Bounds on the magnetization of the Kondo lattice model on the two-leg ladder with flux π at n = 1/3

Spin-½ electrons move on an infinite one-dimensional lattice with sites A and B in each cell. Each site i also has a localized spin ½, labelled i′. Each cell's bonds, with the far end's cell offset in brackets, are of two types:
  α: A–A(1), with t = 1; B–B(1), with t = −1
  β (rungs): A–B, with t = 0.7
Each site has three bonds.

  H = −Σ_bonds t T_ij + Σ_sites J_K S_i·S_i′,

with T_ij = Σ_σ (c†_iσ c_jσ + h.c.), n_i = n_i↑ + n_i↓ and S_i the spin at i. Here J_K = 0.5. There are n = 1/3 electrons per site, or 2/3 per cell. Let m be twice the total Sᶻ per site, and e(m) the lowest energy per site at that m. How large can m be in a ground state, with and without a field term −b m?

Bounds are rounded outwards (lower ones down, upper ones up), and the lines' intercepts down; a tiny safety margin can shift even round values. Percentages come from the printed numbers, and the percentage of saturation is rounded up.

Lower bounds come from Anderson's argument. In a symmetry-averaged state equivalent terms have equal means, so one cell of H − μ Σ n_i − 2bSᶻ has the same mean as any cluster operator h with the same total coefficient for each type of term. That mean is at least the lowest level of h over all particle numbers. All sites are equivalent. Symmetries may change signs of c, so within a type a hopping on a bond of opposite t counts with a minus sign. The coefficients are optimized on the sites A0 B0 A1, and then on A0 B0 A1 B1, there with T_ij and S_i·S_j allowed on further pairs, in 0.6 s a point. Sites are named by position, so B1 is site B of cell 1. Upper bounds are from matrix-product states of bond dimension up to 56. The gap between the two is given relative to the energy 0.571 that the lowest trial state gains over uncorrelated sites, filled at random so as to minimize just the on-site terms. These have energy −0.125.

At m = 1/3, with sites numbered from 1 as listed, the coefficients on three sites, at μ = −2.82 and b = 0, round to
  h = −2 T_13 − 0.7 T_12 + 0.37 S_1·S_1′ + 0.28 S_2·S_2′ + 0.35 S_3·S_3′ + 2.79 n_1 + 0.76 n_2 + 2.09 n_3 − 0.01 Sᶻ_1 + 0.01 Sᶻ_3.
With 0, 1, 2, … electrons the lowest levels are about 0.00, −0.072, 0.12, 1.01, 2.17, 6.54, 11.28. The proved minimum gives e ≥ [−0.0723 − 2.82 × 2/3]/2 ≥ −0.977.

At m = 1, the coefficients on three sites, at μ = −2.73 and b = 0.17, round to
  h = −2 T_13 − 0.7 T_12 + 0.56 S_1·S_1′ + 0.14 S_2·S_2′ + 0.3 S_3·S_3′ + 2.76 n_1 + 0.69 n_2 + 2.01 n_3 − 0.36 Sᶻ_1 − 0.11 Sᶻ_2 − 0.21 Sᶻ_3 − 0.38 Sᶻ_1′ − 0.09 Sᶻ_2′ − 0.21 Sᶻ_3′.
The levels are about −0.340, −0.357, −0.310, 0.60, 1.58, 5.99, 10.58. The proved minimum gives e ≥ [−0.3567 − 2.73 × 2/3 + 0.17 × 2]/2 ≥ −0.919. A separate certificate, not shown, has less rounded coefficients, and its own minimum over all particle numbers gives −0.917.

The table's other lower bounds, including all those on 4 sites, come from separate certificates that are not shown. Unless stated otherwise, what follows uses the better lower bound in each row. Full polarization is m = 4/3. Each certificate holds at every m, as a line of slope b below e(m).
m | lower bound, 3 sites | lower bound, 4 sites | upper bound | gap | the better bound's line
0 | −0.977 | −0.798 | −0.696 | 18% | −0.798
1/3 | −0.977 | −0.798 | −0.691 | 19% | −0.803 + 0.014m
2/3 | −0.975 | −0.793 | −0.690 | 18% | −0.918 + 0.187m
1 | −0.917 | −0.730 | −0.677 | 9.3% | −0.923 + 0.193m
4/3 | −0.859 | −0.665 | −0.557 | 19% | –
At full polarization any large enough b will do, so no line is listed.

Without a field, no line may lie above a trial energy at the ground state's m. Here the state with m = 0 reaches −0.696, so m ≤ (−0.696 + 0.923)/0.193 ≤ 1.18. That is 89% of saturation at most. By convexity and spin reversal e(0) is the minimum, so full polarization costs at least −0.665 + 0.696 = 0.031 and at most −0.557 + 0.798 = 0.241 per site. To beat the state with m = 2/3, saturation needs b ≥ (−0.665 + 0.690)/(2/3) ≥ 0.037.

In a field, m minimizes e − bm. A line a + sm and a trial value Φ of e − bm then require a + (s − b)m ≤ Φ.
  At b = 0.16 the state with m = 1 reaches −0.837, so m ≥ (−0.837 + 0.798)/(0 − 0.16) ≥ 0.24.
  At b = 0.04, 0.08 or 0.12 the table's lines give no useful limit on m.

Convexity also brackets the field that holds a given m between chords (lower limits under 0.01 are left out):
  m = 1/3: b ≤ (−0.677 + 0.798)/(2/3) ≤ 0.19
  m = 2/3: b ≤ (−0.677 + 0.793)/(1/3) ≤ 0.35
  m = 1: b ≤ (−0.557 + 0.730)/(1/3) ≤ 0.52